Density-matrix bounds for H₂CNF as the orbital space grows

The model geometry is planar Cs, with these bond lengths in Å: C–N 1.27; N–F 1.38; C–H1 1.09; C–H2 1.09. Angles: F–N–C 110°, H1–C–N 116°, H2–C–N 123°. Dihedral: H1–C–N–F 180°. H(M) is the Coulomb Hamiltonian of 6 electrons in the 3 highest filled orbitals of restricted Hartree–Fock/cc-pVDZ and the first M − 3 of their MP2 natural virtual orbitals, with 9 inner orbitals (8 a′, 1 a″) kept full. This finite model is defined by its integrals in double precision, and its lower bounds say nothing about the continuum.

Orbitals (Cs labels; main atomic weights; outer means beyond the valence shells):
1 (a′): σ(C–H1); F 2p 43%, C 2p 29%
2 (a′): in-plane π*(N–F); N 2p 50%, F 2p 20%
3 (a″): mixed π; N 2p 43%, C 2p 41%
4 (a″): π*(C–N); C 2p 55%, N 2p 43%
5 (a′): partly outer
6 (a′): σ*(N–F); N 2p 53%, F 2p 23%, non-valence 13%
7 (a′): outer
8 (a′): σ*(C–H1); H1 1s 42%, C 2p 22%, non-valence 22%
9 (a″): outer
10 (a′): partly outer
11 (a″), 12 (a′): outer
13 (a′): partly outer

E(M) is its lowest singlet eigenvalue, in millihartree (mEh) from the Hartree–Fock determinant Φ, at −192.8324 hartree. How tight are the lower bounds at M = 4, 5, 6, 7, 10, 11 and 13, and does a bound for one space hold in the next?

Energy bounds are rounded outwards (lower ones down, upper ones up), and the tabulated MP2, CCSD and CCSD(T) energies towards E. The gaps and percentages that follow come from the printed numbers, and are rounded up where marked ≤.

⟨H⟩ is linear in the one- and two-electron density matrices (the moments), so its minimum under conditions that every state obeys is a lower bound, here certified in interval arithmetic. The minimizing moments are called the optimum. With annihilators a, occupations n = a†a and their total N, ⟨B†B⟩ ≥ 0 for any linear combination B of monomials aa (D), a†a† (Q) or a†a (G). For aaa (T1) or a†aa (T2), the three-electron terms cancel in ⟨B†B + BB†⟩ ≥ 0. The moments are spin-invariant, and obey the sum rules ⟨X(N − 6)⟩ = ⟨XS_z⟩ = 0 for X = 1 or a†a.

The MP2 occupations of orbitals 4 to 13 are 0.029, 0.0079, 0.0069, 0.0045, 0.0034, 0.0034, 0.0024, 0.0021, 0.0018, 0.0017. Full CI gives the trial states Ψ, which are numerically exact.
M | determinants | totally symmetric singlet functions | distinct moments | E ≤
4 | C(4,3)² = 16 | 6 | 50 | −26.4368
5 | C(5,3)² = 100 | 28 | 106 | −38.4607
6 | C(6,3)² = 400 | 95 | 204 | −44.2260
7 | C(7,3)² = 1,225 | 260 | 365 | −53.2683
10 | C(10,3)² = 14,400 | 2,528 | 1,391 | −66.31
11 | C(11,3)² = 27,225 | 4,595 | 1,969 | −70.71
13 | C(13,3)² = 81,796 | 13,150 | 3,830 | −77.62

Lower bounds, each with its gap over the correlation energy −E(M) and its seconds (– was not run):
M | DQ | DQG | DQG+T1 | DQG+T1+T2
4 | −26.4369 (≤ 0.00038%, 0.01) | −26.4369 (≤ 0.00038%, 0.02) | −26.4369 (≤ 0.00038%, 0.02) | −26.4369 (≤ 0.00038%, 0.04)
5 | −90.0 (134%, 0.01) | −39.094 (1.6%, 0.03) | −38.725 (0.69%, 0.04) | −38.4640 (0.0086%, 0.1)
6 | −128.2 (190%, 0.02) | −46.77 (5.8%, 0.04) | −45.422 (2.7%, 0.08) | −44.2789 (0.12%, 0.4)
7 | −201.6 (278%, 0.04) | −56.72 (6.5%, 0.09) | −54.881 (3.0%, 0.2) | −53.3561 (0.16%, 1.3)
10 | −259.1 (291%, 0.9) | −72.19 (8.9%, 1.4) | −70.80 (6.8%, 3.2) | –
11 | −281 (297%, 2.1) | −77.62 (9.8%, 3.3) | −76.31 (7.9%, 9.8) | –
13 | −312 (302%, 15) | −84.85 (9.3%, 16) | – | –
At M = 4 there are only two holes, for which Q is exact.

At M = 5 (moments are uncertified), the DQG optimum violates T1, for example on orbitals 2 [in-plane π*(N–F)], 3 [mixed π], 4 [π*(C–N)] and 5 [partly outer]. Take B₁ = a₃↓a₃↑a₂↑, B₂ = a₄↓a₄↑a₂↑ and B₃ = a₅↓a₅↑a₂↑ (braces are anticommutators).
rounded mean of | Ψ | DQG
{B₁†, B₁} = n₂↑n₃↑n₃↓ + (1−n₂↑)(1−n₃↑)(1−n₃↓) = 1 − n₂↑ − n₃↑ − n₃↓ + n₂↑n₃↑ + n₂↑n₃↓ + n₃↑n₃↓ | 0.96578 | 0.96562
{B₂†, B₂} = n₂↑n₄↑n₄↓ + (1−n₂↑)(1−n₄↑)(1−n₄↓) | 0.02859 | 0.02922
{B₃†, B₃} = n₂↑n₅↑n₅↓ + (1−n₂↑)(1−n₅↑)(1−n₅↓) | 0.00091 | 0.00065
{B₁†, B₂} = [n₂↑ + (1−n₂↑)]a†₃↑a†₃↓a₄↓a₄↑ = a†₃↑a†₃↓a₄↓a₄↑ | −0.16223 | −0.16459
{B₁†, B₃} = [n₂↑ + (1−n₂↑)]a†₃↑a†₃↓a₅↓a₅↑ = a†₃↑a†₃↓a₅↓a₅↑ | −0.00607 | −0.00968
{B₂†, B₃} = [n₂↑ + (1−n₂↑)]a†₄↑a†₄↓a₅↓a₅↑ = a†₄↑a†₄↓a₅↓a₅↑ | 0.00205 | 0.00274
For B = B₁ + 6B₂ − 8B₃, the last column gives ⟨B†B + BB†⟩ = 0.96562 + 36×0.02922 + 64×0.00065 − 12×0.16459 + 16×0.00968 − 96×0.00274 = −0.02410, against 0.00682 in Ψ. Alone, this 3×3 block gives E ≥ −39.063, closing 4.9% of the gap.

At M = 5, the DQG optimum violates T2, for example on orbitals 2 [in-plane π*(N–F)], 3 [mixed π] and 5 [partly outer]. Take B₁ = a†₂↓a₅↑a₃↓ and B₂ = a†₃↑a₅↑a₂↑.
rounded mean of | Ψ | DQG
{B₁†, B₁} = (1−n₂↓)n₃↓n₅↑ + n₂↓(1−n₃↓)(1−n₅↑) = n₂↓ − n₂↓n₃↓ − n₂↓n₅↑ + n₃↓n₅↑ | 0.02864 | 0.02912
{B₂†, B₂} = n₂↑(1−n₃↑)n₅↑ + (1−n₂↑)n₃↑(1−n₅↑) | 0.00092 | 0.00064
{B₁†, B₂} = [n₅↑ + (1−n₅↑)]a†₃↑a†₃↓a₂↓a₂↑ = a†₃↑a†₃↓a₂↓a₂↑ | 0.00488 | 0.00505
In the last column the cross term's size exceeds the Cauchy–Schwarz limit √(0.02912×0.00064) = 0.00432. For B = B₁ − 5B₂, ⟨B†B + BB†⟩ = 0.02912 + 25×0.00064 − 10×0.00505 = −0.00538, against 0.00284 in Ψ. Alone, this 2×2 block gives E ≥ −39.064, closing 4.7% of the gap.

At M = 6, the DQG optimum violates T1, for example on orbitals 2 [in-plane π*(N–F)], 3 [mixed π] and 4 [π*(C–N)]. Take B₁ = a₄↑a₂↓a₂↑ and B₂ = a₄↑a₃↓a₃↑.
rounded mean of | Ψ | DQG
{B₁†, B₁} = n₂↑n₂↓n₄↑ + (1−n₂↑)(1−n₂↓)(1−n₄↑) = 1 − n₂↑ − n₂↓ − n₄↑ + n₂↑n₂↓ + n₂↑n₄↑ + n₂↓n₄↑ | 0.0316 | 0.0298
{B₂†, B₂} = n₃↑n₃↓n₄↑ + (1−n₃↑)(1−n₃↓)(1−n₄↑) | 0.0009 | 0.0003
{B₁†, B₂} = [n₄↑ + (1−n₄↑)]a†₂↑a†₂↓a₃↓a₃↑ = a†₂↑a†₂↓a₃↓a₃↑ | 0.0053 | 0.0066
In the last column the cross term's size exceeds the Cauchy–Schwarz limit √(0.0298×0.0003) = 0.0030. For B = B₁ − 3B₂, ⟨B†B + BB†⟩ = 0.0298 + 9×0.0003 − 6×0.0066 = −0.0071, against 0.0079 in Ψ. Alone, this 2×2 block gives E ≥ −46.68, closing 3.5% of the gap.

At M = 6, the DQG optimum violates T2, for example on orbitals 2 [in-plane π*(N–F)], 3 [mixed π] and 4 [π*(C–N)]. Take B₁ = a†₃↓a₄↑a₂↓ and B₂ = a†₂↑a₄↑a₃↑.
rounded mean of | Ψ | DQG
{B₁†, B₁} = n₂↓(1−n₃↓)n₄↑ + (1−n₂↓)n₃↓(1−n₄↑) = n₃↓ − n₂↓n₃↓ + n₂↓n₄↑ − n₃↓n₄↑ | 0.0315 | 0.0288
{B₂†, B₂} = (1−n₂↑)n₃↑n₄↑ + n₂↑(1−n₃↑)(1−n₄↑) | 0.0010 | −0.0001
{B₁†, B₂} = [n₄↑ + (1−n₄↑)]a†₂↑a†₂↓a₃↓a₃↑ = a†₂↑a†₂↓a₃↓a₃↑ | 0.0053 | 0.0066
The last column's −0.0001 for B₂ is already impossible, and the cross term makes it worse. For B = B₁ − 3B₂, ⟨B†B + BB†⟩ = 0.0288 − 9×0.0001 − 6×0.0066 = −0.0117, against 0.0087 in Ψ. Alone, this 2×2 block gives E ≥ −46.43, closing 13% of the gap.

The best bounds enclose the fall in E at each step. The last two columns name the first trial state that lies below the smaller space's lower bound.
step | at least | at most | undercuts DQG | undercuts DQ
4 → 5 | −26.4369 − (−38.4607) = 12.0238 | −26.4368 − (−38.4640) = 12.0272 | M = 5 | M = 5
5 → 6 | −38.4640 − (−44.2260) = 5.762 | −38.4607 − (−44.2789) = 5.8182 | M = 6 | none here
6 → 7 | −44.2789 − (−53.2683) = 8.9894 | −44.2260 − (−53.3561) = 9.1301 | M = 7 | none here
7 → 10 | −53.3561 − (−66.31) = 12.9539 | −53.2683 − (−70.80) = 17.5317 | M = 10 | none here
10 → 11 | −70.80 − (−70.71) = −0.09, but 0 since the spaces are nested | −66.31 − (−76.31) = 10 | M = 13 | none here
11 → 13 | −76.31 − (−77.62) = 1.31 | −70.71 − (−84.85) = 14.14 | none here | none here
So a bound does not carry over: the best one for M = 4, 5, 6, 7 or 11 is provably false in the next space.

Floating-point approximations, and the side of E(M) on which the bounds put them:
M | MP2 | CCSD | CCSD(T)
4 | −15.0 above | −26.4368 undecided | −26.4368 undecided
5 | −28.1 above | −38.410 above | −38.424 above
6 | −32.3 above | −43.95 above | −44.126 above
7 | −40.5 above | −52.77 above | −53.129 above
10 | −52.2 above | −65.25 above | −66.10 above
11 | −56.6 above | −69.50 above | −70.48 above
13 | −63.3 above | −76.19 above | −77.38 above
With all 40 virtual orbitals, MP2 gives −88.8.